# Squares built from the electrons' equations of motion: 4 electrons in 4 orbitals of the molecule CB=C=C=O

The molecule C₃H₃BO (SMILES CB=C=C=O, with its heavy atoms numbered from the left). Bond lengths in Å: B–C3 1.36; C3–C4 1.27; C4–O 1.17. We keep 4 electrons in 4 atom-centred combinations of RHF/6-31G* orbitals, and freeze the other 30. They are 1 = p(B), 2 = p(C3), 3 = p(C4), 4 = p(O). Only the Coulomb integrals (pp|qq) are kept, and the mean field of the others is included in h.

H = Σ h_pq E_pq + ½ Σ (pq|rs) (E_pq E_rs − δ_qr E_ps), where E_pq = a†_p↑ a_q↑ + a†_p↓ a_q↓. It is defined by these rounded integrals, in units of 10 millihartree, with h_pq = h_qp and (pq|rs) = (qp|rs) = (rs|pq). Any others are zero.
h11 = −74, h22 = −120, h33 = −143, h44 = −167, h12 = −16, h13 = 3, h14 = −1, h23 = −18, h24 = 5, h34 = −19
(11|11) = 50, (11|22) = 32, (11|33) = 19, (11|44) = 14, (22|22) = 64, (22|33) = 35, (22|44) = 21, (33|33) = 67, (33|44) = 39, (44|44) = 82

Proved bounds are rounded outwards, and the gaps between them come from the printed numbers. Means, estimates and other approximate numbers below are rounded one at a time, so a list of them can miss its exact total in the last digit, and one that shows as zero may just be small. The bounds and gains that are used to compare choices come from unrounded coefficients, so a proof with rounded ones can differ from them. Choices that are combined are tuned again together, so their gains do not simply add.

The aim is to bound the lowest energy E of 4 electrons from below, with one pair of squares for each spin orbital. Write a1 = a_1↑, s1↓ = 2 a†_1↓ a_1↓ − 1, z1 = E_11 − 1, T12 = E_12 + E_21 and |A|² = A†A. In these terms,
H = −344 + 16 z1 − 16.5 z3 − 52 z4 − 16 T12 + 3 T13 − T14 − 18 T23 + 5 T24 − 19 T34 + 25 z1² + 32 z2² + 33.5 z3² + 41 z4² + 32 z1 z2 + 19 z1 z3 + 14 z1 z4 + 35 z2 z3 + 21 z2 z4 + 39 z3 z4

## A trial state

For an upper bound use a Gutzwiller state ψ. Start from the determinant with these molecular orbitals, given as unnormalized combinations of orbitals 1 to 4:
two electrons in each of (−2, −2, 7, 20) and (11, 20, 12, −1)
Expand it in occupations of the original orbitals, and multiply each term by g_p for every doubly occupied p, with g = (0.65, 0.85, 0.85, 0.6).
Summing exactly over its determinants gives, after rounding,
⟨z⟩ ≈ (−0.58, 0.22, −0.19, 0.55), with the variances (0.28, 0.41, 0.41, 0.29)
⟨T12⟩ ≈ 1.39, ⟨T13⟩ ≈ 0.57, ⟨T14⟩ ≈ −0.53, ⟨T23⟩ ≈ 1.18, ⟨T24⟩ ≈ −0.60, ⟨T34⟩ ≈ 1.41
and E ≤ −412.20.

## The squares

The commutator [a_p, H] is a sum of hops h_pq a_q, plus a_p times the potential of the other electrons. Take an operator of that form, with adjustable coefficients:
B_p = (φ_p + Δ_p s_p↓) a_p + Σ f_pq a_q, with φ_p = v_p + Σ Λ_pq z_q, and both sums over q ≠ p.
If B_p were exactly [a_p, H − μN], and removing an electron from p and adding one to it each cost a sharp energy w, measured from the chemical potential μ, then w a_p + B_p and w a_p† − B_p† would both annihilate the ground state. Scaling w and B_p together only changes the weight of their squares, so our w needn't be that energy. So let G_p be (|w a_p + B_p|² + |w a_p† − B_p†|²)/4w, plus the same with the spins exchanged. Its terms with six fermion operators cancel, and expanding gives
G_p = w/2 + ½ Σ f_pq (1 − Λ_pq/2w) T_pq + Δ_p (2 z_p² − 1) + (1 + Δ_p/w) φ_p z_p + (Σ f_pq² + Δ_p² + φ_p²)/2w ≥ 0.
We allow an f_pq only where h_pq isn't zero. Then f_pq + f_qp ≈ 2 h_pq would pay for a whole hop, though it is usually best to pay for only part. Each Δ_p takes 2 Δ_p z_p² out of the repulsion, and the constant is least when w² ≈ Σ f_pq² + Δ_p² + v_p². Whatever hopping is left over can still be bounded by filling levels, and whatever repulsion is left over can be dropped, so long as it stays positive.

## Using only each orbital's own repulsion

Begin with every Λ = 0. For charges that add up to zero, the repulsion is at least about 10.8 Σ z², so equal Δ could be at most about 5.4. Tuning all the coefficients numerically, and keeping the best of five attempts after rounding, gives
w1 = 1, B1 = (0.8 + 0.5 s1↓) a1 − 0.6 a2 − 0.2 a3 + 0.2 a4
w2 = 22.3, B2 = (−3.1 + 8.1 s2↓) a2 − 14.5 a1 − 13.9 a3 + 5.2 a4
w3 = 4, B3 = (0.6 + 1.4 s3↓) a3 − 0.9 a1 − 2.5 a2 − 2.6 a4
w4 = 29.7, B4 = (−24.4 + 14.7 s4↓) a4 + 6.2 a1 + 6.9 a2 − 19.5 a3

Expanded and rounded, without the terms that round to zero, these give
G1 ≈ 0.7 + 1.2 z1 − 0.3 T12 − 0.1 T13 + 0.1 T14 + z1²
G2 ≈ 14.4 − 4.2 z2 − 7.3 T12 − 7 T23 + 2.6 T24 + 16.2 z2²
G3 ≈ 2.6 + 0.8 z3 − 0.5 T13 − 1.3 T23 − 1.3 T34 + 2.8 z3²
G4 ≈ 21.7 − 36.5 z4 + 3.1 T14 + 3.5 T24 − 9.8 T34 + 29.4 z4²

What the unrounded G leave is
H − Σ G ≈ −383.3 + 14.8 z1 + 4.2 z2 − 17.3 z3 − 15.5 z4 − 8.5 T12 + 3.6 T13 − 4.2 T14 − 9.8 T23 − 1.1 T24 − 8 T34 + 24 z1² + 15.8 z2² + 30.7 z3² + 11.6 z4² + 32 z1 z2 + 19 z1 z3 + 14 z1 z4 + 35 z2 z3 + 21 z2 z4 + 39 z3 z4
Exact elimination shows that its quadratic part W(z), before rounding, is nonnegative for charges that add up to zero, so we can drop the square W(z − m), with the tuned centre m = (−0.26, −0.28, 0.23, 0.31), which has the same sum as z. With the unrounded coefficients, that leaves a constant of at least −376.68 and a matrix of terms in the E_pq whose eigenvalues, rounded down, are −18.93, −4.02, −4.02 and 15.92. Filling the lowest gives E ≥ −376.68 − 2·18.93 − 2·4.02 = −422.58.

The lower bound is at most 10.38 below the upper bound. Evaluating each nonnegative part in ψ shows where that slack lies.

| part | slack |
| --- | --- |
| G1 | 0.06 |
| G2 | 1.09 |
| G3 | 0.16 |
| G4 | 1.55 |
| the dropped square W(z − m) | 6.87 |
| the one-electron part, above its minimum | 0.65 |

## Adding the other orbitals' charges

The Δ are limited by the patterns of charges on which W nearly vanishes, and it is smallest on about (−0.7, 1.0, −1.0, 0.7). These squares make each charge fluctuate, but say nothing about how different charges are correlated, so the bound acts as if they fluctuated together in the cheapest way. A term Λ_pq lets G_p limit the covariance of z_p and z_q, so it should help most where the covariance that the bound assumes is furthest from that in ψ. The table has every pair. The last column is the gain from allowing that pair's two Λ (computed, allowing several squares for each orbital, and not proved).

| pair | covariance that the bound assumes | in ψ | gain |
| --- | --- | --- | --- |
| 1–2 | −0.23 | −0.21 | 1.86 |
| 1–3 | 0.23 | −0.05 | 2.05 |
| 1–4 | −0.17 | −0.03 | 1.37 |
| 2–3 | −0.32 | −0.16 | 1.50 |
| 2–4 | 0.23 | −0.05 | 2.14 |
| 3–4 | −0.24 | −0.21 | 1.96 |

A pair can help with others though not alone, so we start from all those in the table, and leave out each in turn, smallest gain first, if 90% of their combined gain remains. With several squares still allowed, all the pairs in the table would together gain about 3.37, and 2–4 and 3–4 alone give 3.24 of that. Tuning again as before, with just one G for each orbital, gives
w1 = 13.5, B1 = (11.7 + 8.5 s1↓) a1 − 8.3 a2 − 2.1 a3 + 2 a4
w2 = 8, B2 = (0.2 + 3.7 s2↓ − 2.5 z4) a2 − 4.9 a1 − 4.7 a3 + 1.8 a4
w3 = 21.8, B3 = (−2.7 + 11 s3↓ + 11.3 z4) a3 − 3.5 a1 − 12.9 a2 − 10.7 a4
w4 = 27.7, B4 = (−22.7 + 15.7 s4↓ − 3.7 z2 + 2.9 z3) a4 + 4.2 a1 + 5.8 a2 − 17.3 a3

Expanded and rounded, without the terms that round to zero, these give
G1 ≈ 8.9 + 19.1 z1 − 4.2 T12 − 1.1 T13 + T14 + 17 z1²
G2 ≈ 4.2 + 0.3 z2 − 0.1 z4 − 2.5 T12 − 2.4 T23 + T24 + 7.4 z2² + 0.4 z4² − 3.7 z2 z4
G3 ≈ 9.6 − 4.1 z3 − 1.4 z4 − 1.8 T13 − 6.5 T23 − 4 T34 + 22 z3² + 2.9 z4² + 17 z3 z4
G4 ≈ 18.2 + 3 z2 − 2.4 z3 − 35.6 z4 + 2.1 T14 + 3.1 T24 − 8.2 T34 + 0.2 z2² + 0.2 z3² + 31.4 z4² − 0.4 z2 z3 − 5.8 z2 z4 + 4.5 z3 z4

What the unrounded G leave is
H − Σ G ≈ −384.9 − 3.1 z1 − 3.3 z2 − 10.1 z3 − 15 z4 − 9.4 T12 + 5.8 T13 − 4.1 T14 − 9.2 T23 + 0.9 T24 − 6.8 T34 + 8 z1² + 24.4 z2² + 11.3 z3² + 6.3 z4² + 32 z1 z2 + 19 z1 z3 + 14 z1 z4 + 35.4 z2 z3 + 30.5 z2 z4 + 17.5 z3 z4
Exact elimination shows that its quadratic part W(z), before rounding, is nonnegative for charges that add up to zero, so we can drop the square W(z − m), with the tuned centre m = (0.01, 0.04, −0.15, 0.1), which has the same sum as z. With the unrounded coefficients, that leaves a constant of at least −353.42 and a matrix of terms in the E_pq whose eigenvalues, rounded down, are −21.57, −11.41, −11.37 and 12.84. Filling the lowest gives E ≥ −353.42 − 2·21.57 − 2·11.41 = −419.38.

The lower bound is at most 7.18 below the upper bound. Evaluating each nonnegative part in ψ shows where that slack lies.

| part | slack |
| --- | --- |
| G1 | 1.47 |
| G2 | 0.84 |
| G3 | 1.66 |
| G4 | 2.28 |
| the dropped square W(z − m) | 0.29 |
| the one-electron part, above its minimum | 0.64 |

## Result

So −419.38 ≤ E ≤ −412.20 is proved for this Hamiltonian. The window is 7.18 wide (about 72 millihartree). Diagonalizing in floating point gives E ≈ −412.56, which isn't part of the proof.